Stability against breakup of a biexciton with hole masses 5 and 2 and electron mass 1 in a plane

Four point charges move in a continuous plane, with H = Σ pᵢ²/2mᵢ + Σᵢ<ⱼ qᵢqⱼ/rᵢⱼ and ħ = 1. Particles 1 to 4 have charges +1, +1, −1, −1 and masses 5, 2, 1, 1. E is the bottom of the spectrum, at zero total momentum, with identical particles symmetric in space. Labels such as 13 name groups of particles. Is there a bound state, and by how much?

All bounds are rounded outwards (lower ones down, upper ones up), with T and the required −V rounded up. Percentages come from the printed numbers and, except the first trial function's, are rounded down.

By the HVZ theorem the continuum starts at the lowest breakup into two fragments. A trial energy proves binding only against lower bounds on those. A fragment with no attraction counts as 0, and a pair with attraction −g/r and ν = 1/mᵢ + 1/mⱼ has −2g²/ν. Triples are bounded below by a verified local energy (Barta) or by their pairs. Upper bounds come from Gaussians or from their own breakups. Rounded outwards:
13, 14: g = 1, ν = 1.2, energy [−1.6667, −1.6666]
23, 24: g = 1, ν = 1.5, energy [−1.3334, −1.3333]
123, 124: [−1.7806, −1.7654], at least 5.9% below its pair 13
134: [−1.8700, −1.8573], at least 11% below its pair 13
234: [−1.4961, −1.4861], at least 11% below its pair 23

The breakups, up to symmetry, are:
fragments | their charges | energy
13 + 24 | 0, 0 | [−3.0001, −2.9999]
134 + 2 | −1, +1 | [−1.8700, −1.8573]
123 + 4 | +1, −1 | [−1.7806, −1.7654]
234 + 1 | −1, +1 | [−1.4961, −1.4861]
12 + 34 | +2, −2 | 0
The lowest is 13 + 24.

A first trial function is exp(−Σ aᵢⱼrᵢⱼ²), with a₁₃ = a₁₄ = 0.49, a₂₃ = a₂₄ = 0.29 and the rest zero. Its kinetic energy is Σaν ≈ (2 × 0.49 × 1.2 + 2 × 0.29 × 1.5) ≈ 2.05. Each ⟨1/r⟩ is √(2π/Ω), where Ω is the pair's resistance in a network of conductances aᵢⱼ: Ω₁₂ = 2.745, Ω₁₃ = Ω₁₄ = 1.661, Ω₂₃ = Ω₂₄ = 2.365, Ω₃₄ = 2.564. The potential energy is 1.513 − 2 × 1.945 − 2 × 1.630 + 1.565 ≈ −4.07. The total, about −2.02, is 33% short of −3.0001.

Sums of such Gaussians, symmetrized and with every aᵢⱼ locally optimized as a random search adds terms, under a growing cap on their widths, give in ball arithmetic the upper bounds U. Margins are relative, and rounded down.
Gaussians | U | margin below −3.0001 | seconds
1 | −2.43 | −19.1% | 0.02
3 | −2.99 | −0.337% | 0.06
8 | −3.25 | 8.32% | 0.2
20 | −3.3263 | 10.8% | 0.6
60 | −3.3407 | 11.3% | 1.8
200 | −3.3420 | 11.3% | 8.3

U first passes −3.0001 with eight Gaussians. The system is bound, by at least 0.341. A separate splitting of H into triples gives E ≥ −4.127, so the binding energy is at most 1.13.

In the last trial state (⟨1/r⟩ is rounded so as to raise the energy, and ⟨r⟩ is uncertified):
pairs | qᵢqⱼ | ⟨1/r⟩ | ⟨r⟩ | ⟨r⟩ of the pair alone
12 | +1 | 1.3585 | 1.07 | –
13, 14 | −1 | 2.5542 | 0.824 | 0.600
23, 24 | −1 | 2.1346 | 0.933 | 0.750
34 | +1 | 1.3353 | 1.18 | –
Its potential energy is thus V ≤ −6.6838, and its kinetic energy is found to be T ≤ 1.7175/m₁ + 1.0969/m₂ + 1.2251/m₃ + 1.2251/m₄. For other masses the same state, best dilated, gives E ≤ −V²/(4T). That proves binding if it's below each breakup whose fragments don't have opposite charges, since a 1/r tail binds any that do. For example:
change | T | E ≤ | those breakups ≥ | verdict
m₁ × 0.8 | 3.4281 | −3.257 | −2.934 (13 + 24) | bound
m₁ × 1.25 | 3.2735 | −3.411 | −3.058 (13 + 24) | bound
m₂ × 0.8 | 3.4793 | −3.209 | −2.898 (13 + 24) | bound
m₂ × 1.25 | 3.2325 | −3.455 | −3.096 (13 + 24) | bound
m₃ × 0.8 | 3.6485 | −3.061 | −2.810 (14 + 23) | bound
m₃ × 1.25 | 3.0972 | −3.605 | −3.334 (13 + 24) | bound
m₃ and m₄ × 0.8 | 3.9547 | −2.824 | −2.523 (13 + 24) | bound
m₃ and m₄ × 1.25 | 2.8522 | −3.915 | −3.539 (13 + 24) | bound
At the original masses it's enough that −V ≥ 6.3331 > √(4 × 3.3422 × 3.0001). The repulsions add up to at most 2.694 and can only raise thresholds, so they could all be 13% stronger.